Is the CCSD density matrix that of any state? H₂NPH⁻ with P–N at 3.1 Å, (6e, 6o)

The model geometry is Cs, with these bond lengths in Å: P–N 1.82; N–H1, N–H2 1.02; P–H3 1.45. Angles: H1–N–P 110°, H3–P–N 96°. Dihedral: H1–N–P–H3 121°. From there P–N is set to 3.1 Å, the pieces moving rigidly. H is the Coulomb Hamiltonian of 6 electrons in the 6 natural orbitals of a ¹A′ CASSCF/cc-pVDZ solution, with 10 inner orbitals (8 a′, 2 a″) kept full. This finite model is defined by its integrals in double precision, and its lower bounds say nothing about the continuum.

Orbitals (Cs labels; main atomic weights):
1 (a′): σ(N–H); N 2p 54%, H1/H2 1s 36%
2 (a″): σ(N–H); N 2p 57%, H1/H2 1s 42%
3 (a′): σ(P–N); N 2p 60%, P 3p 38%
4 (a′): σ*(P–N); P 3p 60%, N 2p 37%
5 (a′): σ*(N–H); H1/H2 1s 54%, N 2p 20%
6 (a″): σ*(N–H); H1/H2 1s 56%, N 2p 38%

The determinant Φ with occupations |222000⟩ lies at −396.7349 hartree. E is H's lowest singlet eigenvalue, in millihartree (mEh) from there, and −E will be called the correlation energy. Which positivity conditions do the CCSD moments break, and does that take the CCSD energy below E?

Energy bounds are rounded outwards (lower ones down, upper ones up), and the Hartree–Fock, MP2, CCSD and CCSD(T) energies towards E. The bounds' gaps, and the percentages that follow, come from the printed numbers.

⟨H⟩ is linear in the one- and two-electron density matrices (the moments), so its minimum under conditions that every state obeys is a lower bound, here certified in interval arithmetic. The minimizing moments are called the optimum. With annihilators a, occupations n = a†a and their total N, ⟨B†B⟩ ≥ 0 for any linear combination B of monomials aa (D), a†a† (Q) or a†a (G). For aaa (T1) or a†aa (T2), the three-electron terms cancel in ⟨B†B + BB†⟩ ≥ 0. The moments are spin-invariant, and obey the sum rules ⟨X(N − 6)⟩ = ⟨XS_z⟩ = 0 for X = 1 or a†a.

Full CI (95 ¹A′ functions) gives a state Ψ with the leading weights |222000⟩ 0.810, |220200⟩ 0.163, |112011⟩ 0.0071, |022020⟩ 0.0042, |202002⟩ 0.0042, |121110⟩ 0.0031. Ψ proves E ≤ −132.607 and is numerically exact, so a lower bound's gap to that is its own slack. MP2, CCSD (iterated from the CISD amplitudes) and CCSD(T) are floating-point values for the same H, on the restricted Hartree–Fock solution that Φ relaxes to. Its HOMO–LUMO gap is 0.32 hartree. In mEh from Φ, it lies at −8.856, MP2 at −97.683, CCSD at −131.215 and CCSD(T) at −133.068.

The CCSD moments are symmetrized matrix elements between its left (Λ) and right states. They obey the sum rules and give its energy, but since the two states differ, squares need not be positive. Like the optima, they are uncertified. In this selection, n with no arrow counts both spins, and S is an orbital's spin.
rounded mean of | Ψ | CCSD | DQG+T1+T2 | DQG
n₁ | 1.976 | 1.976 | 1.976 | 1.972
n₂ | 1.975 | 1.976 | 1.974 | 1.973
n₃ | 1.660 | 1.660 | 1.660 | 1.657
n₄ | 0.340 | 0.340 | 0.340 | 0.343
n₅ | 0.026 | 0.025 | 0.026 | 0.028
n₆ | 0.024 | 0.023 | 0.024 | 0.027
a†₄↑a†₄↓a₃↓a₃↑ | −0.371 | −0.372 | −0.371 | −0.374
a†₆↑a†₆↓a₂↓a₂↑ | −0.072 | −0.072 | −0.073 | −0.079
a†₅↑a†₅↓a₁↓a₁↑ | −0.072 | −0.072 | −0.073 | −0.081
S₁·S₂ | −0.006 | −0.006 | −0.006 | −0.007
S₅·S₆ | −0.006 | −0.006 | −0.006 | −0.007

An eigenvalue is the least value of a condition's mean square over B with coefficients of norm 1. For the CCSD moments:
condition | eigenvalue | its operator B
D | −0.00033 | 0.66 a₄↓a₄↑ − 0.45 a₅↓a₄↑ + 0.45 a₅↑a₄↓ + 0.30 a₃↓a₃↑ − 0.17 a₅↓a₅↑ + …
Q | −0.00033 | 0.70 a†₃↑a†₃↓ + 0.37 a†₁↑a†₃↓ − 0.37 a†₁↓a†₃↑ + 0.31 a†₄↑a†₄↓ − 0.26 a†₁↑a†₁↓ + …
G | −0.0011 | 0.41 a†₂↑a₆↑ + 0.41 a†₂↓a₆↓ − 0.40 a†₁↑a₅↑ − 0.40 a†₁↓a₅↓ + 0.38 a†₃↑a₄↑ + …
T1 | −0.00008 | 0.64 a₄↑a₃↓a₂↑ − 0.43 a₆↑a₃↓a₃↑ − 0.42 a₄↑a₃↑a₂↓ + 0.26 a₆↑a₁↓a₁↑ − 0.22 a₄↓a₃↑a₂↑ + …
T2 | −0.0017 | 0.50 n₄↓a₃↑ − 0.50 a†₃↓a₄↓a₄↑ + 0.49 n₄↑a₃↑ − 0.34 n₃↓a₃↑ + 0.16 n₅↑a₃↑ + …

CCSD violates D, for example on orbitals 3 [σ(P–N)] and 4 [σ*(P–N)]. Take B₁ = a₃↓a₃↑, B₂ = a₄↓a₄↑ and B₃ = a₄↓a₃↑.
rounded mean of | Ψ | CCSD
B₁†B₁ = n₃↑n₃↓ | 0.82685 | 0.82730
B₂†B₂ = n₄↑n₄↓ | 0.16719 | 0.16686
B₃†B₃ = n₃↑n₄↓ | 0.00219 | 0.00202
B₁†B₂ = a†₃↑a†₃↓a₄↓a₄↑ | −0.37147 | −0.37159
B₁†B₃ = n₃↑a†₃↓a₄↓ | 0.00087 | 0.00738
B₂†B₃ = n₄↓a†₄↑a₃↑ | −0.00092 | −0.00285
For B = 4B₁ + 9B₂ − 2B₃, the last column gives ⟨B†B⟩ = 16×0.82730 + 81×0.16686 + 4×0.00202 − 72×0.37159 − 16×0.00738 + 36×0.00285 = −0.00942, against 0.05411 in Ψ.

CCSD violates Q, for example on orbitals 1 [σ(N–H)], 3 [σ(P–N)], 4 [σ*(P–N)] and 5 [σ*(N–H)]. Take B₁ = a†₄↑a†₅↓, B₂ = a†₄↓a†₅↑ and B₃ = a†₁↑a†₃↓.
rounded mean of | Ψ | CCSD
B₁†B₁ = (1−n₄↑)(1−n₅↓) = 1 − n₄↑ − n₅↓ + n₄↑n₅↓ | 0.82074 | 0.81913
B₂†B₂ = (1−n₄↓)(1−n₅↑) = 1 − n₄↓ − n₅↑ + n₄↓n₅↑ | 0.82074 | 0.81913
B₃†B₃ = (1−n₁↑)(1−n₃↓) = 1 − n₁↑ − n₃↓ + n₁↑n₃↓ | 0.00365 | 0.00152
B₁†B₂ = a₅↓a₄↑a†₄↓a†₅↑ = a†₄↓a†₅↑a₅↓a₄↑ | −0.00153 | −0.00158
B₁†B₃ = a₅↓a₄↑a†₁↑a†₃↓ = a†₁↑a†₃↓a₅↓a₄↑ | −0.02257 | −0.02330
B₂†B₃ = a₅↑a₄↓a†₁↑a†₃↓ = a†₁↑a†₃↓a₅↑a₄↓ | 0.03017 | 0.02835
For B = B₁ − B₂ + 28B₃, the last column gives ⟨B†B⟩ = 0.81913 + 0.81913 + 784×0.00152 + 2×0.00158 − 56×0.02330 − 56×0.02835 = −0.05930, against 1.55270 in Ψ.

CCSD violates G, for example on orbitals 2 [σ(N–H)], 3 [σ(P–N)], 4 [σ*(P–N)] and 6 [σ*(N–H)]. Take B₁ = a†₄↑a₂↓ and B₂ = a†₃↑a₆↓.
rounded mean of | Ψ | CCSD
B₁†B₁ = n₂↓(1−n₄↑) = n₂↓ − n₂↓n₄↑ | 0.82033 | 0.81872
B₂†B₂ = (1−n₃↑)n₆↓ = n₆↓ − n₃↑n₆↓ | 0.00303 | 0.00080
B₁†B₂ = a†₂↓a₄↑a†₃↑a₆↓ = a†₂↓a†₃↑a₆↓a₄↑ | −0.02869 | −0.02667
In the last column the cross term's size exceeds the Cauchy–Schwarz limit √(0.81872×0.00080) = 0.02559. For B = B₁ + 26B₂, ⟨B†B⟩ = 0.81872 + 676×0.00080 − 52×0.02667 = −0.02732, against 1.37673 in Ψ.

The lower bounds L are:
conditions | L | gap over −E | seconds
DQ | −451.049 | 240% | 0.03
DQG | −138.259 | 4.3% | 0.05
DQG+T1 | −133.871 | 0.95% | 0.08
DQG+T1+T2 | −132.801 | 0.15% | 0.4
Each comes with an identity ⟨H⟩ − L = a sum of squares, which holds for any moments that obey the sum rules. Split by condition, the certificates found give, in mEh:
certificate | moments | D | Q | G | T1 | T2 | rounding | ⟨H⟩ − L
DQ | Ψ | 151.885 | 166.556 | – | – | – | 0.001 | 318.442
DQ | CCSD | 152.278 | 167.556 | – | – | – | 0.000 | 319.834
DQG | Ψ | 0.676 | 0.717 | 4.258 | – | – | 0.001 | 5.652
DQG | CCSD | 0.540 | 0.525 | 5.979 | – | – | 0.000 | 7.044
DQG+T1 | Ψ | 0.020 | 0.097 | 0.634 | 0.512 | – | 0.001 | 1.264
DQG+T1 | CCSD | 0.049 | 0.143 | 1.923 | 0.541 | – | 0.000 | 2.656
DQG+T1+T2 | Ψ | 0.007 | 0.002 | 0.109 | 0.001 | 0.075 | 0.000 | 0.194
DQG+T1+T2 | CCSD | 0.045 | 0.016 | 0.754 | 0.002 | 0.770 | −0.001 | 1.586

CCSD is at least 1.392 mEh above E (about 1.0% of −E), although no state has its moments. Only DQG+T1+T2 shows that CCSD(T) is below E, and puts it at least 0.267 mEh below (about 0.20% of −E). MP2 is at least 34.924 mEh above E (about 26% of −E).